Sums of squares for a spin-½ chain of period two with YXY, XZ, XX and ZZ terms

Each cell n ∈ ℤ has two spins ½, with Pauli matrices (Xₙ, Yₙ, Zₙ) and (X′ₙ, Y′ₙ, Z′ₙ), and

H = Σₙ [YₙX′ₙYₙ₊₁ + 1.5 X′ₙZₙ₊₁ + 0.25 XₙX′ₙ + 0.75 ZₙZ′ₙ].

Bound the ground-state energy per cell, e, by writing H as a constant plus squares.

Bounds are rounded outwards (lower ones down, upper ones up), but values after ≈ are rounded to the nearest. Gaps come from the printed numbers.

Term by term, e ≥ −3.5. Anticommuting terms do better: (Y₁X′₁Y₂ + 1.5X′₁Z₂ + 0.25X₂X′₂)² = 3.3125, which leaves 0.75Z₁Z′₁, so e ≥ −0.75 − √3.3125 ≥ −2.571.

A square A†A has a nonnegative mean, and a Pauli string's lies in [−1, 1]. Write ≃ for equality once summed over translates.
A = 8 + 6Z₁Z′₁ + 5X′₁Z₂ has A†A = 125 + 96Z₁Z′₁ + 80X′₁Z₂.
B = 11 + 7X′₁Z₂ + 2X₂X′₂ + 8Y₂X′₂Y₃ has B†B = 238 + 154X′₁Z₂ + 44X₂X′₂ + 176Y₂X′₂Y₃ ≃ 238 + 44X₁X′₁ + 154X′₁Z₂ + 176Y₁X′₁Y₂.
The summand of H is then ≃ (1/128) A†A + (1/176) B†B − 3279/1408, so e ≥ −3279/1408 ≈ −2.3288.

A better choice:
C = 6 + 2Z₂Z′₂ + 4X′₂Z₃ − X′₁Z′₂ + 2Y₂X′₂Y₃ has C†C = 61 − 4X′₁Z₂ + 24Z₂Z′₂ + 48X′₂Z₃ − 12X′₁Z′₂ + 8X₂Y′₂Y₃ + 24Y₂X′₂Y₃ ≃ 61 + 24Z₁Z′₁ + 44X′₁Z₂ − 12X′₁Z′₂ + 8X₁Y′₁Y₂ + 24Y₁X′₁Y₂.
D = 9 + 5X′₁Z₂ + 2X₂X′₂ + 3Z₂Z′₂ + 5Y₁X′₁Y₂ has D†D = 144 + 90X′₁Z₂ + 36X₂X′₂ − 12Y₂Y′₂ + 54Z₂Z′₂ + 30X′₁Z′₂ + 90Y₁X′₁Y₂ ≃ 144 + 36X₁X′₁ − 12Y₁Y′₁ + 54Z₁Z′₁ + 90X′₁Z₂ + 30X′₁Z′₂ + 90Y₁X′₁Y₂.
E = 2X₂X′₂ − 4Z₂Z′₂ − 3X′₁Z′₂ + 3Y₂X′₂Y₃ has E†E = 38 + 24X′₁Z₂ + 16Y₂Y′₂ − 24X₂Y′₂Y₃ ≃ 38 + 16Y₁Y′₁ + 24X′₁Z₂ − 24X₁Y′₁Y₂.
The summand of H is then ≃ (1/64) C†C + (1/144) D†D + (1/192) E†E − 413/192 + (1/16) X′₁Z₂ − (1/48) X′₁Z′₂, so e ≥ −413/192 − 1/16 − 1/48 = −143/64 ≈ −2.2344.

A better choice:
F = 11 + 2Y₂Y′₂ + 8X′₂Z₃ − 6X′₁Z′₂ + 5Y₂X′₂Y₃ has F†F = 250 + 44Y₂Y′₂ + 176X′₂Z₃ − 132X′₁Z′₂ + 110Y₂X′₂Y₃ ≃ 250 + 44Y₁Y′₁ + 176X′₁Z₂ − 132X′₁Z′₂ + 110Y₁X′₁Y₂.
G = 6 + 4X′₁Z₂ + X₂X′₂ + 4Z₂Z′₂ + 3X′₁Z′₂ + 3Y₁X′₁Y₂ has G†G = 87 + 72X′₁Z₂ + 12X₂X′₂ − 8Y₂Y′₂ + 72Z₂Z′₂ + 68X′₁Z′₂ + 36Y₁X′₁Y₂ + 18Y₁Y₂Z′₂ ≃ 87 + 12X₁X′₁ − 8Y₁Y′₁ + 72Z₁Z′₁ + 72X′₁Z₂ + 68X′₁Z′₂ + 36Y₁X′₁Y₂ + 18Y₁Y₂Z′₂.
J = 4 − Y₁Y′₁ + 3Z₁Z′₁ + 3X′₁Z₂ has J†J = 35 + 6X₁X′₁ − 8Y₁Y′₁ + 24Z₁Z′₁ + 24X′₁Z₂.
K = 6Y₂ + 6Y₁X′₁ + 4iX₂Z′₂ − 3iZ₂X′₂ + 4Y₁Z₂ − 2iX′₁X′₂ has K†K = 117 + 60X′₁Z₂ + 36X₂X′₂ − 24Y₂Y′₂ + 48Z₂Z′₂ + 72Y₁X′₁Y₂ − 32Y₁Y₂Z′₂ ≃ 117 + 36X₁X′₁ − 24Y₁Y′₁ + 48Z₁Z′₁ + 60X′₁Z₂ + 72Y₁X′₁Y₂ − 32Y₁Y₂Z′₂.
The summand of H is then ≃ 0.0038 F†F + 0.0074 G†G + 0.0003 J†J + 0.0044 K†K − 2.1191 + 0.001 X₁X′₁ − 0.0012 Z₁Z′₁ + 0.0272 X′₁Z₂ − 0.0016 X′₁Z′₂ − 0.0012 Y₁X′₁Y₂ + 0.0076 Y₁Y₂Z′₂, so e ≥ −2.1589, after subtracting the sizes of the leftover strings.

Matrix-product states of bond dimension χ give e ≤ −1.924 (χ = 2), −1.987 (χ = 4), −2.002 (χ = 8) and −2.003 (χ = 16 to 32). From its unrounded means, the best has ⟨F†F⟩ = 10.4, ⟨G†G⟩ = 5.0, ⟨J†J⟩ = 3.4 and ⟨K†K⟩ = 13.2. With their weights these contribute 0.040 + 0.037 + 0.001 + 0.058 = 0.136 to its excess of about 0.156 over −2.1589, and the leftover strings the rest. The best product state found has −1.696, which puts the correlation energy at about 0.307. Gaps to −2.003 below are fractions of that.

A semidefinite program finds the best squares built from all strings, of limited length, in a window of sites (ordered 1, 1′, 2, …), with leftover terms of H bounded by their size:

most factors | most sites spanned | window | strings | e ≥ | gap | time
1 | 1 | 4 | 13 | −3.5 | 488% | 0.01 s
1 | 1 | 12 | 37 | −3.5 | 488% | 0.01 s
2 | 2 | 4 | 40 | −2.256 | 82% | 0.02 s
2 | 2 | 10 | 112 | −2.186 | 60% | 0.06 s
2 | 3 | 6 | 100 | −2.104 | 33% | 0.04 s
3 | 3 | 4 | 112 | −2.228 | 73% | 0.03 s
3 | 3 | 6 | 208 | −2.050 | 15% | 0.2 s
2 | 3 | 10 | 184 | −2.097 | 31% | 0.2 s
3 | 3 | 8 | 304 | −2.034 | 10% | 1 s
3 | 4 | 6 | 397 | −2.042 | 13% | 0.9 s
4 | 4 | 6 | 640 | −2.041 | 12% | 2 s

So −2.034 ≤ e ≤ −2.003. The lower bound comes from the row (3, 3, 8), by a separate certificate that is not printed.

uncertified mean | best row's optimum | trial state
YₙX′ₙYₙ₊₁ | −0.439 | −0.391
X′ₙZₙ₊₁ | −0.694 | −0.711
XₙX′ₙ | −0.325 | −0.395
ZₙZ′ₙ | −0.629 | −0.597
YₙY′ₙ | −0.212 | −0.275
X′ₙZ′ₙ₊₁ | 0.483 | 0.450
YₙYₙ₊₁Z′ₙ₊₁ | −0.132 | −0.104